Sums of squares for the gap of a qubit chain with a matrix-product ground state

On an infinite chain with the states |0⟩, |1⟩, Ω has amplitudes ⋯A(s₁)A(s₂)⋯, where
A(0) = [[1,0,1], [0,1,0], [−1,0,1]]
A(1) = [[0,1,0], [2,0,0], [0,−2,0]]
In H = Σhᵢ, each h projects 4 adjacent sites on the kernel of their density matrix in Ω. Bound the bulk gap Δ.

All bounds are rounded outwards (lower ones down, upper ones up).

The entries of A(s₁)A(s₂)A(s₃)A(s₄) give the 4-site states that occur in Ω:
(1,1): −4|0000⟩ − 8|0011⟩ − 2|0101⟩ − 2|0110⟩ + 2|1001⟩ + 2|1010⟩ + 4|1111⟩
(1,2): −6|0001⟩ − 4|0010⟩ − |0100⟩ − 2|0111⟩ + |1000⟩ + 2|1011⟩ − 2|1101⟩ + 2|1110⟩
(1,3): −2|0110⟩ + 2|1010⟩ + 4|1100⟩
(2,1): 2|0001⟩ + 2|0010⟩ + 4|0111⟩ − 4|1000⟩ − 4|1011⟩ + 4|1101⟩ + 4|1110⟩
(2,2): |0000⟩ + 2|0011⟩ − 2|0101⟩ + 2|0110⟩ − 8|1001⟩ − 2|1010⟩ + 2|1100⟩ + 4|1111⟩
(2,3): 2|0010⟩ + 4|0100⟩ + 4|1000⟩ + 4|1110⟩
(3,1): −4|0011⟩ − 6|0101⟩ − 6|0110⟩ − 4|1001⟩ − 4|1010⟩ − 8|1111⟩
(3,2): 2|0001⟩ − 2|0010⟩ − 3|0100⟩ − 6|0111⟩ − 2|1000⟩ − 4|1011⟩ + 4|1101⟩ − 4|1110⟩
(3,3): −4|0000⟩ − 6|0110⟩ − 4|1010⟩ − 8|1100⟩
They span 9 of 16 dimensions. Products of length 4 span all 3×3 matrices and 6 sites have exactly 9 zero-energy states. So on any longer stretch those differ only by their end indices, and Ω is the infinite chain's only one. The range of h, split into the parts P that it does not mix, is the orthogonal complement, spanned by these vectors:
P₁: |0011⟩ − 2|0101⟩ + 2|1010⟩ − |1100⟩; |0011⟩ − 2|0101⟩ + 2|1001⟩ − 2|1010⟩ + |1100⟩ + |1111⟩; 10|0000⟩ − 2|0011⟩ − 4|0110⟩ + 2|1010⟩ − 3|1100⟩ + 3|1111⟩
P₂: |1011⟩ + |1101⟩; 2|0001⟩ − 2|0010⟩ + |1011⟩ + |1110⟩; 2|0100⟩ − |0111⟩ − 2|1000⟩ + |1011⟩; 2|0010⟩ − 2|0100⟩ − |0111⟩ + |1011⟩ + |1110⟩

The transfer map E(X) = ΣA(s)XA(s)ᵀ is [[1,1,1,1,1], [−1,1,−2,−1,1], [4,0,1,0,0], [−1,−1,−2,1,1], [1,−1,4,−1,1]] on X₁₁,X₁₃,X₂₂,X₃₁,X₃₃ and [[1,2,0,1], [2,1,1,0], [−4,−1,1,0], [−1,−4,0,1]] on X₁₂,X₂₁,X₂₃,X₃₂. From (x + 2)²(x − 2)²(x − 4)(x² − x + 8)(x² − 4x + 8) = 0 its top eigenvalue is λ = 4, with left eigenvector L = [[7,0,1], [0,5,0], [1,0,3]] and right R = [[3,0,−1], [0,4,0], [−1,0,7]]. The next in modulus is 2.83e^(±0.25πi), so the correlation length is 2.89.

One site has density matrix [[1,0], [0,1]]/2. A single mode Σₓe^(ikx)(Oₓ − ⟨O⟩)Ω is orthogonal to Ω, so Δ is at most its energy f/S, where f and S are the Fourier sums over all x of ⟨O₀†HOₓ⟩ and of the connected Cₓ = ⟨O₀†Oₓ⟩. Leaving out each O that repeats a bound:
O | ⟨O⟩ | C₀, C₁, C₂ | f | k | S | Δ ≤
|0⟩⟨0| | 1/2 | 1/4, 1/48, −11/192 | 0.3917 − 0.06810 cos k + 0.06694 cos 2k − 0.01408 cos 3k | π/2 | 5/12 | 0.780
|0⟩⟨1| | 0 | 1/2, 1/12, 1/48 | 0.9103 − 0.1996 cos k + 0.1130 cos 2k − 0.02189 cos 3k | π/3 | 7/12 | 1.34
|1⟩⟨0| | 0 | 1/2, 1/12, 1/48 | 0.738 − 0.216 cos k + 0.0538 cos 2k + 0.0149 cos 3k | π/3 | 7/12 | 1.01
Optimizing a plane wave of one tensor B that replaces the A's on 1, 2, 3, 4, 5, 6 sites (9, 18, 36, 72, 144, 288 parameters, 0.5 s) gives Δ ≤ 0.181, 0.178, 0.159, 0.155, 0.153, 0.152 at k = 11π/48.

Lower bounds. Let εₘ be the least nonzero level of m consecutive terms with open ends. Terms more than 3 apart commute, so their products are ≥ 0, and ‖h‖ ≤ 1. Squaring the block and adding its translates, as Knabe did, then gives Δ ≥ (mεₘ − 3²)/(m − 3), which no length below makes positive. More flexibly, a semidefinite program makes Σᵢⱼhᵢhⱼ/(m − |i − j|) − γΣhᵢ/m + Y⊗1 − 1⊗Y ≥ 0 on the block, where Y acts on the excited states of m − 1 terms, within each class of strings that they connect. Over all translates Y cancels and only distant products are missing, so H² ≥ γH and Δ ≥ γ.
m | largest matrix | εₘ ≥ | unknowns in Y | γ | seconds
4 | 64 | 0.0930 | 784 | fails (≈ −0.42) | 0.2
5 | 128 | 0.1219 | 3600 | fails (≈ −0.018) | 12
6 | 256 | 0.1194 | – | not run | 0.1
7 | 512 | 0.1104 | – | not run | 0.5

So Δ ≤ 0.152, and none of these lower bounds is positive. A ring of 14 sites has gap 0.169 (uncertified), but these bounds are for the infinite chain.